Exact dimer ground states of a spin-1 chain with two dimers per cell

Each cell n ∈ ℤ has spins aₙ, bₙ, cₙ and dₙ of length 1 (ħ = 1), in that order. With Tₙ = aₙ + bₙ and Uₙ = cₙ + dₙ,

H = D + λV, D = Σₙ [0.5 Tₙ² + 0.5 Uₙ²], V = Σₙ [dₙ·Tₙ₊₁ + cₙ·Tₙ + bₙ·Uₙ].

Singlets on these dimers have energy 0. Bracket the range −λ₋ ≤ λ ≤ λ₊ in which no state is lower.

Bounds are rounded outwards (lower ones down, upper ones up). Percentages come from the printed bounds.

If C is a spin, or a sum of spins, outside a dimer of total spin T, and has length at most ℓ, then −r T²/2 ≤ C·T ≤ ℓ T²/2, with r = 1 for ℓ = ½ and ℓ + 1 otherwise, the triplet being the worst case. H ≥ 0 as long as each dimer's term in D pays for its terms in λV.

For λ > 0, the terms of V, grouped by dimer, obey (dₙ₋₁ + cₙ)·Tₙ ≥ −3 Tₙ²/2 and bₙ·Uₙ ≥ −2 Uₙ²/2, so λ₊ ≥ 1/3. H is also the sum of the translates of

0.5 T₂² + 0.125 U₁² + 0.375 U₂² + λ[d₁·T₂ + c₂·T₂ + b₂·U₂],

which on c₁…d₂ first turns negative at |λ| = 0.4829 for total spin 0, 0.4401 for 1, 0.5607 for 2 and 0.7167 for 3 (and no sooner for any other), so λ₊ ≥ 0.44.

Any state with ⟨λV⟩ < 0 wins once |λ| > ⟨D⟩/|⟨V⟩|. Trial states that gained little or nothing are left out. As a product state that repeats every cell, couple b₁ with c₁ to a singlet, so that ⟨b₁·c₁⟩ = −2; likewise d₁ with a₂. Per cell this has ⟨D⟩ = 4 and ⟨V⟩ = −6, so λ₊ ≤ 2/3. The best state of a finite run, with singlets elsewhere, gives λ₊ ≤ 0.6554 on a₁…d₁ (total spin 1), 0.5553 on c₁…d₂ (1) and 0.5242 on a₁…d₂ (1). Matrix-product states of bond dimension χ give λ₊ ≤ 1.5570/3.1798 ≤ 0.4897 (χ = 4), 1.4826/3.1942 ≤ 0.4642 (χ = 8) and 1.4276/3.0920 ≤ 0.4618 (χ = 16). Sharing each term among its copies in a cluster, equally or optimally, gives these lower bounds on λ₊:

best cluster tried of each length | equal shares | optimized | short of 0.4618 by | time
d₁…d₂ | 0.392 | 0.392 | 15% | 0.05 s
c₁…d₂ | 0.408 | 0.440 | 4.7% | 0.07 s
b₁…d₂ | 0.447 | 0.449 | 2.8% | 0.3 s
b₁…a₃ | 0.447 | 0.449 | 2.8% | 3 s

So 0.449 ≤ λ₊ ≤ 0.4618. The lower bound comes from the row b₁…d₂, and the upper from the state with χ = 16, by separate certificates that are not printed.

For λ < 0, the terms of −V, grouped by dimer, obey −(dₙ₋₁ + cₙ)·Tₙ ≥ −2 Tₙ²/2 and −bₙ·Uₙ ≥ −Uₙ²/2, so λ₋ ≥ 1/2. H is also the sum of the translates of

0.21 T₁² + 0.29 T₂² + 0.5 U₁² + λ[d₁·T₂ + c₁·T₁ + b₁·U₁],

which on a₁…b₂ first turns negative at |λ| = 0.6981 for total spin 0, 0.6631 for 1, 0.7190 for 2 and 0.7832 for 3 (and no sooner for any other), so λ₋ ≥ 0.663.

As a product state that repeats every cell, point a₁, b₁, c₁, d₁ up. Per cell this has ⟨D⟩ = 6 and ⟨V⟩ = 6, so λ₋ ≤ 1. Finite runs give λ₋ ≤ 0.7942 on c₁…d₂ (total spin 1) and 0.7515 on a₁…d₂ (1). Matrix-product states give λ₋ ≤ 1.7110/2.3108 ≤ 0.7405 (χ = 4), 1.3370/1.8835 ≤ 0.7099 (χ = 8), 1.0758/1.5416 ≤ 0.6979 (χ = 16) and 1.1162/1.6051 ≤ 0.6955 (χ = 32). Clusters give these lower bounds on λ₋:

best cluster tried of each length | equal shares | optimized | short of 0.6955 by | time
d₁…d₂ | 0.638 | 0.638 | 8.3% | 0.04 s
a₁…b₂ | 0.646 | 0.663 | 4.7% | 0.07 s
d₁…b₃ | 0.511 | 0.675 | 2.9% | 0.3 s
d₁…c₃ | 0.645 | 0.677 | 2.7% | 2 s

So 0.677 ≤ λ₋ ≤ 0.6955. The lower bound comes from the row d₁…c₃, and the upper from the state with χ = 32, by separate certificates that are not printed.